The lowest P° level of four bosons on a centre of charge 4: Temple's bound with correlated Gaussians

Four identical spinless bosons of unit mass and charge −1 move around a fixed charge Z = 4. In the continuum and in atomic units, H = Σᵢ(pᵢ²/2 − 4/rᵢ) + Σᵢ<ⱼ 1/rᵢⱼ. The sector P° has L = 1 and odd parity, with multiplets at E₁ ≤ E₂ ≤ …. Enclose E₁.

Bounds and ranges are rounded outwards (lower ends down, upper ends up), with c, η and U rounded up, and ρ − U down. The tables' gaps and shares come from the printed numbers.

Without repulsion P° begins with 1s³2p at −26; 1s³3p at −24.8889. With hydrogenic orbitals of charge ζ, the repulsion in 1s³2p P° is, in Slater integrals, 3F⁰(1s,1s) + 3F⁰(1s,2p) + G¹(1s,2p) = (15/8 + 59/81 + 112/2187)ζ ≤ 2.6547ζ. So E₁ ≤ (13/8)(ζ² − 8ζ) + 2.6547ζ, or −16.465 at ζ = 3.18. Temple's inequality needs a proved ρ ≤ E₂ above the trial energy U, and −24.8889 falls 8.4 short of this one. Bazley's inequality 1/r₁₂ ≥ P(P r₁₂ P)⁻¹P gives solvable Hamiltonians below H, where P projects on pairs from a set of hydrogenic and compact Slater-type orbitals. All omitted orbitals of each l are lowered to the first of them (marked ≥) and feel no repulsion, so the lowest state that uses one is infinitely degenerate, and caps every bound.
orbitals | states | cap (core + omitted orbitals) | E₁ ≥ | E₂ ≥
no repulsion | – | – | −26 | −24.8889
1s, 2p–3p | 8 | S + ≥4p at −18.9858 | −18.9858 | −18.9858
1s, 2p–5p + 5 compact | 774 | S + ≥6p at −17.7764 | −17.7764 | −17.7764
1s, 2p–5p + 9 compact | 2766 | S + ≥6p at −17.6558 | −17.6558 | −17.6558
1s, 2p–7p + 9 compact | 4902 | S + ≥8p at −17.5584 | −17.5649 | −17.5584
1s, 2p–7p + 14 compact | 13184 | S + ≥8p at −17.5093 | −17.5143 | −17.5093
1s, 2p–9p + 25 compact | 94606 | S + ≥10p at −17.4359 | −17.4842 | −17.4359
The best U will be about −17.4237, above every entry for E₂. We take ρ = −17.362, which is below the continuum (see the end), but isn't proved to be below E₂. So each lower bound in the next table is on the highest level E under ρ, which may not be E₁.

Let ψ be a normalized sum of Gaussians exp(−Σ aᵢⱼ rᵢ·rⱼ) times one component of a vector u, with u linear in the rᵢ, projected on P°. Put U = ⟨H⟩, R = (H − U)ψ and σ = ‖R‖. No spectrum lies between E and ρ, so ⟨(H − E)(H − ρ)⟩ ≥ 0, which is Temple's E ≥ U − σ²/(ρ − U). Gaussians lack cusps, so it can pay to discount R at high momenta. Inserting a weight 1/(H + c) > 0 replaces σ² by (ρ + c)⟨R,(H + c)⁻¹R⟩. Split H into kinetic and potential energy, T + V. In this sector H ≥ −17.4842, so a dilation gives 0.92T + V ≥ −17.4842/0.92. Hence H + c ≥ 0.08(T + 4) for c = 19.33 ≥ 0.08 × 4 + 17.4842/0.92. As (ρ + c)/0.08 ≤ 24.6, the weighted bound is E ≥ U − 24.6η/(ρ − U), for any η ≥ ⟨R,(T + 4)⁻¹R⟩. In ball arithmetic, with gaps relative to a binding energy of about 0.124:
Gaussians | U | ρ − U | σ² | Temple | η | weighted | its gap | seconds
1 | −15.93 | not positive | 173 | no bound | 1.43 | no bound | – | 0.08
8 | −17.3922 | 0.0302 | 48.8 | −1634 | 0.0195 | −33.3 | 13000% | 1.1
30 | −17.4198 | 0.0578 | 20.7 | −376 | 0.00306 | −18.73 | 1100% | 5.6
80 | −17.42341 | 0.0614 | 7.69 | −143 | 3.75×10⁻⁴ | −17.574 | 121% | 23
200 | −17.423757 | 0.0617 | 2.51 | −58.2 | 3.36×10⁻⁵ | −17.4372 | 11% | 130
450 | −17.4237862 | 0.0617 | 0.706 | −28.9 | 3.70×10⁻⁶ | −17.42527 | 1.2% | 650

To get η, use 1/(T + 4) ≤ 2.61 Σ t·exp(−tT) over t = 0.1, 0.01, …. For three of the bases, here is ⟨R,exp(−tT)R⟩ with its rounded share of the sum. At all smaller t it's replaced by σ².
t | eight Gaussians | 80 Gaussians | 450 Gaussians
0.1 | 0.0108 (15%) | 1.86×10⁻⁴ (13%) | 1.74×10⁻⁶ (12%)
0.01 | 0.289 (39%) | 0.00463 (32%) | 4.73×10⁻⁵ (33%)
0.001 | 1.95 (26%) | 0.0409 (29%) | 3.89×10⁻⁴ (27%)
10⁻⁴ | 11.5 (15%) | 0.206 (14%) | 0.00190 (13%)
10⁻⁵ | 31.7 (4.3%) | 0.837 (5.8%) | 0.00817 (5.8%)
10⁻⁶ | – | – | 0.0311 (2.2%)
the rest | 48.8 (0.73%) | 7.69 (6.0%) | 0.706 (5.5%)

The last bound loses 24.6 × 3.70×10⁻⁶/0.0617 = 0.00148, where Temple's loses 0.706/0.0617 = 11.4. Down the ladder the residual's effective kinetic energy σ²/η runs 120, 2500, 6800, 21000, 75000, 190000, against ⟨T⟩ ≈ 17.4. The earlier U lie 1.0, 1.6, 1.3, 1.0 and 0.87 times their η above the last U, whereas the bound has to allow for an error of 399η.

Without a hypothesis we have only −17.4842 ≤ E₁ ≤ −17.4237862. Either E₁ ≥ −17.42527, or a second P° level lies below −17.362. The P° continuum starts at the lowest S level of three bosons, which a separate calculation puts in [−17.300, −17.299]. So E₁ is bound by 0.123 to 0.186. Uncertified, ψ has ⟨rᵢ⟩ = 1.616, ⟨rᵢⱼ⟩ = 2.898, ⟨1/rᵢ⟩ = 2.5930 and ⟨1/rᵢⱼ⟩ = 1.107, so ⟨V⟩ = −16 × 2.5930 + 6 × 1.107 ≈ −34.85.

The same method at other charges:
Z | ρ without repulsion | ρ with Bazley's | Gaussians | U | η | weighted
6 | −56 | −44.157 | 450 | −44.6517020 | 5.39×10⁻⁶ | −44.652357
10 | −155.56 | −134.99 | 450 | −138.061455 | 1.16×10⁻⁵ | −138.062306
18 | −504 | −466.02 | 450 | −480.840968 | 3.65×10⁻⁵ | −480.84273